The hyperfine ground state of a trapped electron with 102 nuclei

A spin 1/2, S₁, has H = Σ A S₁·I (model values, MHz) with 6 × ²³Na (I = 3/2, A = 40), 12 × ³⁹K (I = 3/2, A = 24), 12 × ³⁹K (I = 3/2, A = 12), 24 × ³⁹K (I = 3/2, A = 10), 24 × ³⁹K (I = 3/2, A = 6) and 24 × ¹⁹F (I = 1/2, A = 3). Bound the lowest energy E₀.

Bounds are rounded outwards (lower ones down, upper ones up), term by term in the sums for δ and for the coupled state. Errors come from the printed bounds.

E₀ is at least the sum of the minima of H's parts, and for spins a ≤ b a dot product lies between −a(b+1) and ab. Nucleus by nucleus, E₀ ≥ −6×40×(1/2)×(3/2 + 1) − 12×24×(1/2)×(3/2 + 1) − 12×12×(1/2)×(3/2 + 1) − 24×10×(1/2)×(3/2 + 1) − 24×6×(1/2)×(3/2 + 1) − 24×3×(1/2)×(1/2 + 1) = −1374.

Call the groups' total spins S₂ to S₇. A star of bonds has no sign problem, so by Perron–Frobenius the ground state has each at its largest size, K = 6×3/2 = 9 for S₂, 12×3/2 = 18 for S₃, 12×3/2 = 18 for S₄, 24×3/2 = 36 for S₅, 24×3/2 = 36 for S₆ and 24×1/2 = 12 for S₇. Lieb–Mattis gives its total spin, S = |9 + 18 + 18 + 36 + 36 + 12 − 1/2| = 257/2. The collinear state gives E₀ ≤ −(1/2)×(40×9 + 24×18 + 12×18 + 10×36 + 6×36 + 3×12) = −810, and group by group E₀ ≥ −40×(1/2)×(9 + 1) − 24×(1/2)×(18 + 1) − 12×(1/2)×(18 + 1) − 10×(1/2)×(36 + 1) − 6×(1/2)×(36 + 1) − 3×(1/2)×(12 + 1) = −857.5.

Slice the couplings into nested layers, each with one coupling to a sum of spins S(…):
  16 S₁·S₂ ≥ −16×(1/2)×(9 + 1) = −80
  12 S₁·S(2,3) ≥ −12×(1/2)×(27 + 1) = −168
  2 S₁·S(2,3,4) ≥ −2×(1/2)×(45 + 1) = −46
  4 S₁·S(2,3,4,5) ≥ −4×(1/2)×(81 + 1) = −164
  3 S₁·S(2…6) ≥ −3×(1/2)×(117 + 1) = −177
  3 S₁·S(2…7) ≥ −3×(1/2)×(129 + 1) = −195
So E₀ ≥ −830.

For spin 1/2 and A > 0 the ground state has every group up and the central spin down, mixed with single flip-flops. Its energy is −ΣAK/2 − δ, where the secular equation reads δ = Σ A²K/(2ΣAK + 2δ − A). Here 2ΣAK = 3240 and A²K = 40²×9 = 14400, 24²×18 = 10368, 12²×18 = 2592, 10²×36 = 3600, 6²×36 = 1296, 3²×12 = 108. The right side falls with δ, so upper and lower bounds alternate, starting from half the largest A:
  δ ≤ 20 gives δ ≥ 14400/3240 + 10368/3256 + 2592/3268 + 3600/3270 + 1296/3274 + 108/3277 ≥ 4.444 + 3.184 + 0.793 + 1.1 + 0.395 + 0.032 = 9.948
  δ ≥ 9.948 gives δ ≤ 14400/3219.896 + 10368/3235.896 + 2592/3247.896 + 3600/3249.896 + 1296/3253.896 + 108/3256.896 ≤ 4.48 + 3.21 + 0.8 + 1.11 + 0.4 + 0.04 = 10.04
So E₀ ≥ −(3240/4 + 10.04) = −820.04, and E₀ ≤ −819.948.

From above, couple spins of sizes a and b to c (a ⊗ b → c), step by step. In a coupled state Sᵢ acts as gᵢS(X) (projection theorem), with g = 1 at first. Joining X to Y adds the energy G times the product S(X)·S(Y), where G = Σ A gᵢgⱼ over the bonds between them:
  Align S(2,3,4,5) to 81: g = 1/9 for spin 9, 2/9 for spin 18 and 4/9 for spin 36.
  Align S(6,7) to 48: g = 1/4 for spin 12 and 3/4 for spin 36.
  S₁ with S(2,3,4,5), 1/2 ⊗ 81 → 161/2: product (6560.75 − 0.75 − 6642)/2 = −41, G = 40×(1/9) + 24×(2/9) + 12×(2/9) + 10×(4/9) = 152/9, energy −6232/9; g scales by (0.75 − 41)/6560.75 = −1/163 and 164/163.
  S(1…5) with S(6,7), 161/2 ⊗ 48 → 257/2: product (16640.75 − 6560.75 − 2352)/2 = 3864, G = 6×(−1/163)×(3/4) + 3×(−1/163)×(1/4) = −21/652, energy < −124.45.
So E₀ ≤ −6232/9 − 124.45 < −816.89, with S = 257/2.

Diagonalizing 7 states certifies −820.014 ≤ E₀ ≤ −820.013 MHz. Measured from the upper end, and relative to the 10.013 that it gains below the collinear state, the errors are 5533% for nuclei, 374% for groups, 99.7% for layers, 0.27% for δ's lower bound on E₀ and 31% for the coupled state. At total Sᶻ = 257/2, ⟨Sᶻ⟩ ≈ −0.494 for S₁, 8.997 for S₂, 17.998 for S₃, 18.000 for S₄, 35.999 for S₅, 36.000 for S₆ and 12.000 for S₇.